A ground-state bootstrap for the O'Brien–Fendley chain

Each site n ∈ ℤ has a spin ½, with Pauli matrices Xₙ, Yₙ, Zₙ, and

H = Σₙ [−XₙXₙ₊₁ − Zₙ − 1.5 (ZₙXₙ₊₁Xₙ₊₂ + XₙXₙ₊₁Zₙ₊₂)].

Without a trial state, bound ⟨ZₙXₙ₊₁Xₙ₊₂⟩ and the energy per site, e, in every translation-invariant ground state.

Bounds are rounded outwards (lower ones down, upper ones up). Widths and percentages come from the printed bounds.

A ground state is stationary and no local operator A can lower its energy, so ⟨[H, A]⟩ = 0 and ⟨A†[H, A]⟩ ≥ 0. Here

[H, Xₙ] = 2i(−Yₙ − 1.5Xₙ₋₂Xₙ₋₁Yₙ − 1.5YₙXₙ₊₁Xₙ₊₂),
[H, Yₙ] = 2i(Xₙ − Xₙ₋₁Zₙ − ZₙXₙ₊₁ + 1.5Xₙ₋₂Xₙ₋₁Xₙ − 1.5Zₙ₋₂Xₙ₋₁Zₙ − 1.5Xₙ₋₁ZₙZₙ₊₁ − 1.5Zₙ₋₁ZₙXₙ₊₁ + 1.5XₙXₙ₊₁Xₙ₊₂ − 1.5ZₙXₙ₊₁Zₙ₊₂),
[H, Zₙ] = 2i(Xₙ₋₁Yₙ + YₙXₙ₊₁ + 1.5Zₙ₋₂Xₙ₋₁Yₙ + 1.5Xₙ₋₁YₙZₙ₊₁ + 1.5Zₙ₋₁YₙXₙ₊₁ + 1.5YₙXₙ₊₁Zₙ₊₂).

A semidefinite program over locally translation-invariant density matrices on four spins gives only ⟨ZₙXₙ₊₁Xₙ₊₂⟩ ≥ −0.708. Each line adds one equation, or the real part of one inequality, rescaled and with its strings translated to the origin. It was picked for its gain and brevity, from up to 12 violated ones tried at that step. Its value at the previous optimum and the program's new bound follow. Any last steps that gained almost nothing are left out.
- A = Z₁X₂ + iZ₁Y₂: ⟨2Z₁ + X₁X₂ + X₁X₂Z₃ + 9Z₁X₂X₃ − 3Z₁X₂X₃Z₄⟩ ≥ 2 (was −6.36), and now ⟨ZₙXₙ₊₁Xₙ₊₂⟩ ≥ −0.138.
- A = X₁ + iY₁: ⟨Z₁ − 2X₁X₂ + 3X₁X₂Z₃ + 3Z₁X₂X₃⟩ ≥ 1 (was −1.17), and now ⟨ZₙXₙ₊₁Xₙ₊₂⟩ ≥ −0.042.
- A = Z₂ + Z₁Z₂: ⟨7X₁X₂ + 6X₁X₂Z₃ + 8Z₁X₂X₃ + 3Z₁X₂X₃Z₄⟩ ≥ 0 (was −4.27), and now ⟨ZₙXₙ₊₁Xₙ₊₂⟩ ≥ −0.035.

Starting afresh from e ≤ 2.252:
- A = 2X₁Y₂ + Y₁X₂: ⟨18Z₁ + 10X₁X₂ − 4Y₁Y₂ + 27X₁X₂Z₃ − 6Y₁Y₂Z₃ + 18Z₁X₂X₃ − 6Z₁Y₂Y₃ + 6X₁X₂Z₄ + 6Z₁X₃X₄⟩ ≥ 0 (was −48.38), and now e ≤ 1.022.
- A = Y₂ − iZ₁X₂ + Z₁Y₂: ⟨2Z₁ + 12X₁X₂ + 4Y₁Y₂ + 4Z₁Z₂ + 11X₁X₂Z₃ + 6Y₁Y₂Z₃ + 31Z₁X₂X₃ + 6Z₁Y₂Y₃ − 6Z₁X₃X₄ + 6Z₁Z₂X₃X₄⟩ ≥ 4 (was −25.94), and now e ≤ 0.359.
- A = X₁Y₂ + 3iY₁Y₂: ⟨20Z₁ + 11X₁X₂ − 6Z₁Z₂ + 33X₁X₂Z₃ + 24Z₁X₂X₃ − 9Z₁X₂X₃Z₄ − 9Z₁Z₂X₃X₄⟩ ≥ 6 (was −6.53), and now e ≤ 0.202.
The short conditions tried left ⟨ZₙXₙ₊₁Xₙ₊₂⟩ ≤ 0.708 almost or wholly unchanged.

The state may be averaged over complex conjugation and over the Pauli strings that commute with H, which settles many equations. With the remaining ones that fit the window (for single strings A within it), and the inequalities of all A on k adjacent spins, the bounds are as follows. Widths are those of e, relative to the estimate |e| ≈ 2.53647 from the trial state below.

spins | k | equations | ⟨ZₙXₙ₊₁Xₙ₊₂⟩ | e | width / |e| | time
3 | 1 | 0 | −0.648 to 1 | −3.317 to 0.363 | 145% | 0.06 s
4 | 2 | 2 | 0.009 to 0.708 | −2.744 to −0.002 | 108% | 0.1 s
5 | 3 | 10 | 0.375 to 0.529 | −2.554 to −1.454 | 43% | 0.6 s
6 | 3 | 46 | 0.386 to 0.509 | −2.552 to −1.633 | 36% | 6 s

A matrix-product state of bond dimension 32 has ⟨ZₙXₙ₊₁Xₙ₊₂⟩ = 0.4533 and proves e ≤ −2.53647. On six spins:

conditions | ⟨ZₙXₙ₊₁Xₙ₊₂⟩
equations only | −0.571 to 0.544
equations, k = 1 | −0.295 to 0.543
equations, k = 2 | 0.064 to 0.527
equations, k = 3 | 0.386 to 0.509
e ≤ −2.53647 only | 0.435 to 0.487
equations, k = 3, e ≤ −2.53647 | 0.448 to 0.466

The interval from commutators, of width 0.123, is 2.4 times wider than the one from the trial energy, of width 0.052. On six spins positivity alone gives e ≥ −2.552, and commutators add nothing to these digits. Without a trial state, the best bounds are 0.386 ≤ ⟨ZₙXₙ₊₁Xₙ₊₂⟩ ≤ 0.509 and −2.552 ≤ e ≤ −1.633. They come from the first table's row for six spins. The programs' certificates are not printed.